Barta bounds for the 5fπ level of NaH¹¹⁺ at R = 1.2

An electron in ℝ³ has H = −½Δ − 11/r_A − 1/r_B in atomic units, with A and B fixed 1.2 apart. With ξ = (r_A+r_B)/1.2 and η = (r_B−r_A)/1.2, 5fπ is ρe^(iφ)f(ξ)g(η), in cylindrical ρ and φ, where f has one node and g has 2 nodes. We enclose its energy E without any integral.

Bounds are rounded outwards (lower ones down, upper ones up). Gaps come from the printed bounds.

For E = −(25/18)p², 2r_Ar_B(H−E) acts on fg as the sum of
X = −(ξ²−1)∂² − 4ξ∂ + p²(ξ²−1) − 14.4ξ and Y = −(1−η²)∂² + 4η∂ + p²(1−η²) − 12η.
X's second eigenvalue α and Y's third β grow with p and cancel at 5fπ, so α + β ≥ 0 at some p proves E ≥ −(25/18)p². Barta's inequality, applied between the nodes, keeps them within the ranges of Xf/f and Yg/g for trial functions with the right numbers of nodes. These ratios have poles unless Xf and Yg vanish at the nodes.

From below, take p = 1.4503, t = (ξ−1)/(ξ+1) in [0,1), and f = (ξ+1)^(2.9645) e^(−1.4503ξ)h(t). Then Xf/f has the term (2.9006×4.9645 − 14.4)ξ ≥ 0.0000287, and the rest is −14.5278 − 11.7528t − [t(1−t)²h″ + (2 − 1.8722t − 5.929t²)h′]/h. Put h = (t−0.46969)exp(∫v dt) with v = ℓ + (t−0.46969)(−0.2949), where ℓ ≈ 0.7091 has the least degree that makes Xf vanish at 0.46969. That makes the rest
−11.9650 − 1.3104t + 3.2230t² − 2.6691t³ + 0.6739t⁴ − 0.0870t⁵,
whose turning and end values are −11.9650 at t = 0, −12.1351 at 0.31, −12.0682 at 0.76 and −12.1347 at 1. Adding the ξ term's 0.0000287, α ≥ −12.136.
Put g = (η−0.0256)(η−0.716)exp(∫v dη) with v = ℓ + (η−0.0256)(η−0.716)(0.0041 − 0.0012η), where ℓ ≈ 1.5000 − 0.0141η has the least degree that makes Yg vanish at 0.0256 and 0.716. Then Yg/g = 2.1034 − 12η − 2.1034η² − (1−η²)(2.2332 − 0.0415η + 0.0117η² − 0.0038η³ + (7×10⁻⁵)η⁴ − (1×10⁻⁵)η⁵ + (1×10⁻⁶)η⁶) + 4η(1.5001 − 0.0172η + 0.0050η² − 0.0012η³) − (−12.2728 − 5.9610η + 0.0576η² − 0.0182η³ + 0.0048η⁴), the last bracket coming from differentiating the factor (η−0.0256)(η−0.716). That is
12.1430 + 0.0029η − 0.0081η² + 0.0004η³ + 0.0020η⁴ − 0.0038η⁵ + (6×10⁻⁵)η⁶ − (1×10⁻⁵)η⁷ + (1×10⁻⁶)η⁸,
whose turning and end values are 12.1374 at η = −1, 12.1371 at −0.90, 12.1433 at 0.19 and 12.1366 at 1. So β ≥ 12.136, α + β ≥ 0, and E ≥ −(25/18)(1.4503)² ≥ −2.9214. Here and below, coefficients are shown rounded, but each step and value uses the exact ones.

From above, take p = 1.446, and f = (ξ+1)^(2.979) e^(−1.446ξ)h(t). Then Xf/f has the term (2.892×4.979 − 14.4)ξ ≤ −0.000732, and the rest is −14.5733 − 11.8534t − [t(1−t)²h″ + (2 − 1.826t − 5.958t²)h′]/h. Put h = (t−0.4718)exp(∫v dt) with v = ℓ + (t−0.4718)(−0.434), where ℓ ≈ 0.7131 has the least degree that makes Xf vanish at 0.4718. That makes the rest
−12.1699 − 0.7124t + 3.1275t² − 3.9080t³ + 1.1734t⁴ − 0.1884t⁵,
whose turning and end values are −12.1699 at t = 0, −12.2191 at 0.16, −12.1652 at 0.50 and −12.6777 at 1. Adding the ξ term's −0.000732, α ≤ −12.165.
Put g = (η−0.026)(η−0.716)exp(∫v dη) with v = ℓ + (η−0.026)(η−0.716)(0.004 − 0.002η), where ℓ ≈ 1.5018 − 0.0177η has the least degree that makes Yg vanish at 0.026 and 0.716. Then Yg/g = 2.0909 − 12η − 2.0909η² − (1−η²)(2.2348 − 0.0512η + 0.0109η² − 0.0062η³ + 0.0001η⁴ − (2×10⁻⁵)η⁵ + (4×10⁻⁶)η⁶) + 4η(1.5018 − 0.0207η + 0.0055η² − 0.002η³) − (−12.2872 − 5.9619η + 0.0687η² − 0.0190η³ + 0.008η⁴)
= 12.1433 + 0.0204η − 0.0185η² − 0.0041η³ − 0.0052η⁴ − 0.0062η⁵ + 0.0001η⁶ − (2×10⁻⁵)η⁷ + (4×10⁻⁶)η⁸,
whose turning and end values are 12.1095 at η = −1, 12.1480 at 0.42 and 12.1298 at 1. So β ≤ 12.149, α + β ≤ −0.016, and E ≤ −(25/18)(1.446)² ≤ −2.904.

At p = 1.4503, α's floor −12.136 becomes −14.02 with the node 0.46969 at 0.45969, −12.68 with the node 0.46969 at 0.47969 and −12.25 without the coefficient −0.2949. At p = 1.4503, β's floor 12.136 becomes 10.36 with the node 0.0256 at −0.0244, 8.89 with the node 0.0256 at 0.0756, 5.78 with the node 0.716 at 0.666, 7.31 with the node 0.716 at 0.766, 12.131 without the coefficient 0.0041 and 12.137 without the coefficient −0.0012. A floor can rise here because the certificate's numbers were rounded. Without (ξ+1)^(2.9645), Xf/f would fall like −8.5988ξ and give no bound.

Tuning p, the nodes and the polynomials in the two exponents, of the listed degrees in t and η, gives these bounds on E. It starts from a fit to the finite-difference results below. The slack is how far the floors lie under α and β at the true p.
degrees | lower | upper | gap/(−E) | slack under α, β | time
1, 2 | −2.94 | −2.81 | 4.5% | 0.1, 0.008 | 80 ms
1, 3 | −2.94 | −2.81 | 4.5% | 0.1, 0.001 | 0.1 s
2, 4 | −2.921 | −2.909 | 0.41% | 0.03, 0.0002 | 0.1 s
2, 5 | −2.921 | −2.909 | 0.41% | 0.03, 3×10⁻⁵ | 0.1 s
3, 6 | −2.9156 | −2.9139 | 0.058% | 0.001, 3×10⁻⁶ | 0.1 s
4, 8 | −2.91542 | −2.91529 | 0.0045% | 0.0004, <10⁻⁶ | 0.1 s
5, 10 | −2.915345 | −2.915328 | 0.00058% | 2×10⁻⁵, <10⁻⁶ | 0.2 s

Finite differences, uncertified, give E ≈ −2.91534 and α = −β ≈ −12.14, with f vanishing at t ≈ 0.470 and g vanishing at η ≈ 0.026 and 0.716.